Order of two Bloch levels at M in a hexagonal lattice with space group P6₃mc

A particle in the infinite continuum has H = −∇² + V, with

V = 0.1 C₁ + 0.05 C₂ − 0.1 C₃
C₁ = [sin x − sin y − sin(x − y)] sin z
C₂ = [sin x − sin y − sin(x − y)] cos z
C₃ = sin 2z

The coordinates are the phases bᵢ·r of the cell's reciprocal basis, so ∇² = ∂x² + ∂x∂y + ∂y² + 0.5∂z², with energies in units of ħ²b₁²/2m. Reciprocal vectors G = (h, j, l) have integer entries, and |G|² = h² + hj + j² + 0.5l².

At Bloch vector k = (1/2, 0, 0), sector A is even under (x, y, z) → (x, x − y, z), and odd under (−x, −x + y, z + π). Sector B is even under (−x, −x + y, z + π) and (x, x − y, z). Bound their lowest levels, E_A and E_B, and Δ = E_B − E_A.

Bounds are rounded outwards (lower ones down, upper ones up). Percentages, and bounds on Δ for this V, come from the printed numbers.

Term by term V ≥ −(0.1×3 + 0.05×3 + 0.1×1) = −0.55, and subdividing the cell proves V ≥ v = −0.382.

Sector A has symmetrized waves of kinetic energy 0.25, 0.75, 0.75, …, of which 18 are needed.

function | kinetic energy t | mean square
f₁ = sin(x/2) | 0.25 | 1/2
f₂ = cos(x/2) cos z | 0.75 | 1/4
f₃ = cos(x/2) sin z | 0.75 | 1/4
f₄ = cos(x/2 − y) cos z | 1.25 | 1/4
f₅ = cos(x/2 − y) sin z | 1.25 | 1/4
f₆ = sin(3x/2 − y) + sin(x/2 + y) | 1.75 | 1
f₇ = cos(3x/2 − y) cos z + cos(x/2 + y) cos z | 2.25 | 1/2
f₈ = cos(3x/2 − y) sin z + cos(x/2 + y) sin z | 2.25 | 1/2
f₉ = sin(x/2) sin 2z | 2.25 | 1/4
f₁₀ = sin(x/2) cos 2z | 2.25 | 1/4
f₁₁ = cos(3x/2) cos z | 2.75 | 1/4
f₁₂ = cos(3x/2) sin z | 2.75 | 1/4
f₁₃ = sin(3x/2 − 2y) − sin(x/2 − 2y) | 3.25 | 1
f₁₄ = sin(3x/2 − y) sin 2z + sin(x/2 + y) sin 2z | 3.75 | 1/2
f₁₅ = sin(3x/2 − y) cos 2z + sin(x/2 + y) cos 2z | 3.75 | 1/2
f₁₆ = sin(3x/2 − 2y) sin 2z − sin(x/2 − 2y) sin 2z | 5.25 | 1/2
f₁₇ = sin(3x/2 − 2y) cos 2z − sin(x/2 − 2y) cos 2z | 5.25 | 1/2
f₁₈ = cos(x/2 − y) cos 3z | 5.25 | 1/4

C₁f₁ = (1/2) f₃ − f₅ + (1/2) f₈ − (1/2) f₁₂
C₂f₁ = (1/2) f₂ − f₄ + (1/2) f₇ − (1/2) f₁₁
C₃f₁ = f₉
Vf₁ = 0.025 f₂ + 0.05 f₃ − 0.05 f₄ − 0.1 f₅ + 0.025 f₇ + 0.05 f₈ − 0.1 f₉ − 0.025 f₁₁ − 0.05 f₁₂
C₁f₅ = −(1/2) f₁ + (1/4) f₆ + (1/2) f₁₀ − (1/4) f₁₃ − (1/4) f₁₅ + (1/4) f₁₇
C₂f₅ = −(1/2) f₉ + (1/4) f₁₄ − (1/4) f₁₆
C₃f₅ = (1/2) f₄ − (1/2) f₁₈
Vf₅ = −0.05 f₁ − 0.05 f₄ + 0.025 f₆ − 0.025 f₉ + 0.05 f₁₀ − 0.025 f₁₃ + 0.0125 f₁₄ − 0.025 f₁₅ − 0.0125 f₁₆ + 0.025 f₁₇ + 0.05 f₁₈

So f₁ has energy θ = 0.25, and squared couplings (after normalization) w₂ = 0.025²/2 = 0.0003125, w₃ = 0.05²/2 = 0.00125, w₄ = 0.05²/2 = 0.00125, w₅ = 0.1²/2 = 0.005, w₇ = 0.025² = 0.000625, w₈ = 0.05² = 0.0025, w₉ = 0.1²/2 = 0.005, w₁₁ = 0.025²/2 = 0.0003125 and w₁₂ = 0.05²/2 = 0.00125. Orthogonal to f₁ and f₅, H ≥ t + v ≥ 0.75 − 0.382 = 0.368. So E = 0.2258 is a lower bound if the Schur complement of H − E on f₁ and f₅ is nonnegative. Each other function lowers that by at most the product of its couplings over t + v − E, which leaves 1/2 × [[a, b], [b, c]], with
a = 0.0242 − 0.0015625/0.1422 − 0.00125/0.6422 − 0.008125/1.6422 − 0.0015625/2.1422 ≥ 0.00558
c = 0.5121 − 0.00125/0.6422 − 0.00125/1.1422 − 0.0015625/1.6422 − 0.00125/2.6422 − (1/1280)/3.1422 − (13/6400)/4.6422 ≥ 0.50694
|b| = |−0.05 − 0.00125/0.6422 − 0.00125/1.6422| ≤ 0.05271
As a > 0 and ac ≥ b², E_A ≥ 0.2258. From above, f₁ + u f₅ has energy (0.25 − 0.1 u + 0.625 u²)/(1 + 0.5 u²), and u = 0.1 gives E_A ≤ 0.2451.

Sector B starts at t = 0.25, 0.75, 0.75, …, of which 19 are needed.

function | t | mean square
g₁ = cos(x/2) | 0.25 | 1/2
g₂ = sin(x/2) sin z | 0.75 | 1/4
g₃ = sin(x/2) cos z | 0.75 | 1/4
g₄ = cos(x/2 − y) | 0.75 | 1/2
g₅ = cos(3x/2 − y) + cos(x/2 + y) | 1.75 | 1
g₆ = cos(3x/2) | 2.25 | 1/2
g₇ = sin(3x/2 − y) sin z + sin(x/2 + y) sin z | 2.25 | 1/2
g₈ = sin(3x/2 − y) cos z + sin(x/2 + y) cos z | 2.25 | 1/2
g₉ = cos(x/2) cos 2z | 2.25 | 1/4
g₁₀ = cos(x/2) sin 2z | 2.25 | 1/4
g₁₁ = sin(3x/2) sin z | 2.75 | 1/4
g₁₂ = sin(3x/2) cos z | 2.75 | 1/4
g₁₃ = cos(x/2 − y) cos 2z | 2.75 | 1/4
g₁₄ = cos(x/2 − y) sin 2z | 2.75 | 1/4
g₁₅ = cos(3x/2 − y) cos 2z + cos(x/2 + y) cos 2z | 3.75 | 1/2
g₁₆ = cos(3x/2 − y) sin 2z + cos(x/2 + y) sin 2z | 3.75 | 1/2
g₁₇ = cos(3x/2) cos 2z | 4.25 | 1/4
g₁₈ = cos(3x/2) sin 2z | 4.25 | 1/4
g₁₉ = sin(x/2) cos 3z | 4.75 | 1/4

C₁g₁ = (1/2) g₂ − (1/2) g₇ + (1/2) g₁₁
C₂g₁ = (1/2) g₃ − (1/2) g₈ + (1/2) g₁₂
C₃g₁ = g₁₀
Vg₁ = 0.05 g₂ + 0.025 g₃ − 0.05 g₇ − 0.025 g₈ − 0.1 g₁₀ + 0.05 g₁₁ + 0.025 g₁₂
C₁g₂ = (1/4) g₁ − (1/2) g₄ + (1/4) g₅ − (1/4) g₆ − (1/4) g₉ + (1/2) g₁₃ − (1/4) g₁₅ + (1/4) g₁₇
C₂g₂ = (1/4) g₁₀ − (1/2) g₁₄ + (1/4) g₁₆ − (1/4) g₁₈
C₃g₂ = (1/2) g₃ − (1/2) g₁₉
Vg₂ = 0.025 g₁ − 0.05 g₃ − 0.05 g₄ + 0.025 g₅ − 0.025 g₆ − 0.025 g₉ + 0.0125 g₁₀ + 0.05 g₁₃ − 0.025 g₁₄ − 0.025 g₁₅ + 0.0125 g₁₆ + 0.025 g₁₇ − 0.0125 g₁₈ + 0.05 g₁₉

Here θ = 0.25, and w₂ = 0.05²/2 = 0.00125, w₃ = 0.025²/2 = 0.0003125, w₇ = 0.05² = 0.0025, w₈ = 0.025² = 0.000625, w₁₀ = 0.1²/2 = 0.005, w₁₁ = 0.05²/2 = 0.00125 and w₁₂ = 0.025²/2 = 0.0003125. Keeping g₁ and g₂, with E = 0.2378 below 0.75 − 0.382:
a = 0.0122 − 0.0003125/0.1302 − 0.008125/1.6302 − 0.0015625/2.1302 ≥ 0.00408
c = 0.2561 − 0.00375/0.1302 − 0.00125/1.1302 − (13/12800)/1.6302 − 0.0015625/2.1302 − (1/1280)/3.1302 − (1/2560)/3.6302 − 0.00125/4.1302 ≥ 0.22417
|b| = |0.025 + 0.000625/0.1302 + 0.000625/1.6302| ≤ 0.03019
As a > 0 and ac ≥ b², E_B ≥ 0.2378. From above, g₁ + u g₂ has energy (0.25 + 0.05 u + 0.375 u²)/(1 + 0.5 u²), and u = −0.1 gives E_B ≤ 0.2476.

So far −0.0073 ≤ Δ ≤ 0.0218, which leaves the order open. Now let P project on a sector's n functions of least kinetic energy, listed above or not. Ritz's upper bound ignores the rest. Schur's lower bound keeps the couplings to them, but lowers V to −0.382 among them. Aronszajn's lowers W = V + 0.382 ≥ 0 to WP(PWP)⁻¹PW, and also bounds the second level, which Temple's inequality needs.

sector | n | Ritz (upper) | Schur | Aronszajn | Temple | (upper − best lower)/splitting | time
A | 1 | 0.250 | 0.223 | 0.225 | 0.101 | 381% | 5 ms
A | 3 | 0.247 | 0.231 | 0.231 | 0.210 | 244% | 5 ms
A | 11 | 0.23565 | 0.23482 | 0.23483 | 0.23170 | 13% | 5 ms
A | 30 | 0.2349380 | 0.2349346 | 0.2349346 | 0.2348936 | 0.052% | 7 ms
A | 66 | 0.23493481 | 0.23493479 | 0.23493479 | 0.23493473 | 0.00030% | 15 ms
B | 1 | 0.250 | 0.232 | 0.233 | 0.154 | 259% | 4 ms
B | 4 | 0.2466 | 0.2405 | 0.2406 | 0.2206 | 91% | 5 ms
B | 10 | 0.24219 | 0.24138 | 0.24139 | 0.23781 | 12% | 5 ms
B | 24 | 0.2414966 | 0.2414927 | 0.2414928 | 0.2414410 | 0.058% | 6 ms
B | 56 | 0.24149297 | 0.24149296 | 0.24149296 | 0.24149287 | 0.00015% | 12 ms

Hence 0.00655815 ≤ Δ ≤ 0.00655818, and A is lower. Among all the levels at this k (uncertified), E_A is band 1 and E_B is band 2.

First-order perturbation theory gives Δ = 0, missing the splitting. Second order gives 0.25 − 0.0015625/0.5 − 0.00625/1 − 0.008125/2 − 0.0015625/2.5 ≈ 0.23594 for A, which is provably too high, by about 15% of |Δ|. For B it gives 0.25 − 0.0015625/0.5 − 0.008125/2 − 0.0015625/2.5 ≈ 0.24219, which is provably too high, by about 11% of |Δ|.

By Hellmann–Feynman, ⟨C⟩ is a level's slope in that term's amplitude. Every term has mean 0 in f₁ and g₁. The means in the converged states are uncertified, and the last column is proved.

term | mean in state A | in state B | Δ without the term
C₁ | −0.19 | −0.10 | [0.00124, 0.00125]
C₂ | −0.11 | −0.06 | [0.00490, 0.00491]
C₃ | 0.06 | 0.06 | [0.00608, 0.00609]